Counting the levels of a sum of two powers

In the continuum in three dimensions, H = −∇² + V(r) (ħ = 1, mass ½), with V(r) = r⁴ + 4√r. For E = 30, 20 and 14, limit the number N(ℓ) of levels below E with angular momentum ℓ, and the total Σ(2ℓ + 1)N(ℓ).

Limits and their constants are rounded outwards to the digits shown (lower ones down, upper ones up), before being turned into whole counts. The tables' limits and the percentages come from the printed numbers.

In t = ln r, N(ℓ) counts the levels of −d²/dt² − q below −λ², where λ = ℓ + ½ and q = r²(E − V). At E = 30, q = 30r² − 4r^(5/2) − r⁶, which peaks at r ≈ 1.7 and vanishes at 2.21. As q ≤ 47.57 ≤ 7.5², only ℓ ≤ 6 can count (Hardy). Each nodal interval needs its own share of ∫q₊^p dt, where q₊ = max(q, 0) (Bargmann for p = 1, otherwise Glaser–Martin–Grosse–Thirring):
∫q₊ dt ≈ 42.227, times 1/2, gives N ≤ 21.12/λ
∫q₊² dt ≈ 1304.2, times 3/16, gives N ≤ 244.6/λ³
∫q₊⁴ dt ≈ 1989900, times 945/8192, gives N ≤ 229600/λ⁷
∫√q₊ dt ≈ 9.9443, times 2/π, gives N ≤ 6.34, as V is monotonic (Calogero–Cohn)
Solvable wells in t, with y ∝ r^b, give both limits. Morse's c + A(2y − y²) has ⌈(√A − √(λ² − c))/|b| − ½⌉ levels. A negative count means none. Interval arithmetic proves:
(a) Aimed at ℓ = 0, y = (r/1.7)³ allows q ≥ 47(2y − y²), so N ≥ ⌈1.785 − λ/3⌉.
(b) Aimed at ℓ = 4, y = (r/1.7)^(5/2) allows q ≤ 4.81 + 44(2y − y²), so N ≤ ⌈2.154 − 2√(λ² − 4.81)/5⌉ for λ² > 4.81.
(c) Aimed at ℓ = 0, y = (r/1.7)² allows q ≤ 48(2y − y²), so N ≤ ⌈2.965 − λ/2⌉.
The table has the three integral limits that depend on λ, which are to be rounded down, and the lettered ones, which are to be rounded up. Then come the range that all the limits prove, Calogero and Cohn's included, and the true N from a validated node count.
ℓ | p=1 | p=2 | p=4 | (a) | (b) | (c) | proved | N
0 | 42.3 | 1960 | 29400000 | 1.61 | none | 2.72 | 2–3 | 3
1 | 14.1 | 72.5 | 13500 | 1.28 | none | 2.22 | 2–3 | 2
2 | 8.45 | 15.7 | 377 | 0.95 | 1.68 | 1.72 | 1–2 | 2
3 | 6.04 | 5.71 | 35.7 | 0.61 | 1.07 | 1.22 | 1–2 | 1
4 | 4.70 | 2.69 | 6.15 | 0.28 | 0.59 | 0.72 | 1 | 1
5 | 3.84 | 1.48 | 1.51 | −0.05 | 0.14 | 0.22 | 0–1 | 1
6 | 3.25 | 0.90 | 0.47 | −0.39 | −0.29 | −0.28 | 0 | 0
The total, 46, is bracketed by 2 + 6 + 5 + 7 + 9 = 29 and 3 + 9 + 10 + 14 + 9 + 11 = 56. For ℓ ≤ 6, Bargmann alone allows 274, and all the integrals 118. Numerically, as λ rises from ½, N drops at λ ≈ 1.33, 3.45 and 5.71. These have Σλ ≈ 10.49 and Σλ³ ≈ 229.6, which are 50% and 94% of their Lieb–Thirring limits, 21.12 and 244.6.

At E = 20, q = 20r² − 4r^(5/2) − r⁶, which peaks at r ≈ 1.5 and vanishes at 1.95. As q ≤ 22.65 ≤ 5.5², only ℓ ≤ 4 can count. The integrals are about 20.366, 299.58, 103630 and 6.9420, so N ≤ 10.19/λ, 56.18/λ³, 11960/λ⁷ and 4.42.
(a) Aimed at ℓ = 0, y = (r/1.4)³ allows q ≥ 22(2y − y²), so N ≥ ⌈1.063 − λ/3⌉.
(b) Aimed at ℓ = 3, y = (r/1.5)^(5/2) allows q ≤ 3.18 + 20(2y − y²), so N ≤ ⌈1.289 − 2√(λ² − 3.18)/5⌉ for λ² > 3.18.
(c) Aimed at ℓ = 0, y = (r/1.5)² allows q ≤ 23(2y − y²), so N ≤ ⌈1.898 − λ/2⌉.
ℓ | p=1 | p=2 | p=4 | (a) | (b) | (c) | proved | N
0 | 20.4 | 450 | 1540000 | 0.89 | none | 1.65 | 1–2 | 2
1 | 6.80 | 16.7 | 700 | 0.56 | none | 1.15 | 1–2 | 1
2 | 4.08 | 3.60 | 19.6 | 0.22 | 0.59 | 0.65 | 1 | 1
3 | 2.92 | 1.32 | 1.86 | −0.11 | 0.09 | 0.15 | 0–1 | 1
4 | 2.27 | 0.62 | 0.33 | −0.44 | −0.36 | −0.35 | 0 | 0
The total, 17, is bracketed by 1 + 3 + 5 = 9 and 2 + 6 + 5 + 7 = 20.

At E = 14, q = 14r² − 4r^(5/2) − r⁶, which peaks at r ≈ 1.3 and vanishes at 1.72. As q ≤ 11.13 ≤ 3.5², only ℓ ≤ 2 can count. The integrals are about 10.186, 73.662, 6151.6 and 4.9434, so N ≤ 5.093/λ, 13.82/λ³, 709.7/λ⁷ and 3.15.
(a) Aimed at ℓ = 0, y = (r/1.3)³ allows q ≥ 11(2y − y²), so N ≥ ⌈0.605 − λ/3⌉.
(b) Aimed at ℓ = 2, y = (r/1.3)^(5/2) allows q ≤ 1.48 + 9.8(2y − y²), so N ≤ ⌈0.753 − 2√(λ² − 1.48)/5⌉ for λ² > 1.48.
(c) Aimed at ℓ = 0, y = (r/1.3)² allows q ≤ 12(2y − y²), so N ≤ ⌈1.233 − λ/2⌉.
ℓ | p=1 | p=2 | p=4 | (a) | (b) | (c) | proved | N
0 | 10.2 | 111 | 90900 | 0.43 | none | 0.99 | 1 | 1
1 | 3.40 | 4.10 | 41.6 | 0.10 | 0.41 | 0.49 | 1 | 1
2 | 2.04 | 0.89 | 1.17 | −0.23 | −0.12 | −0.01 | 0 | 0
The total is exactly 1 + 3 = 4.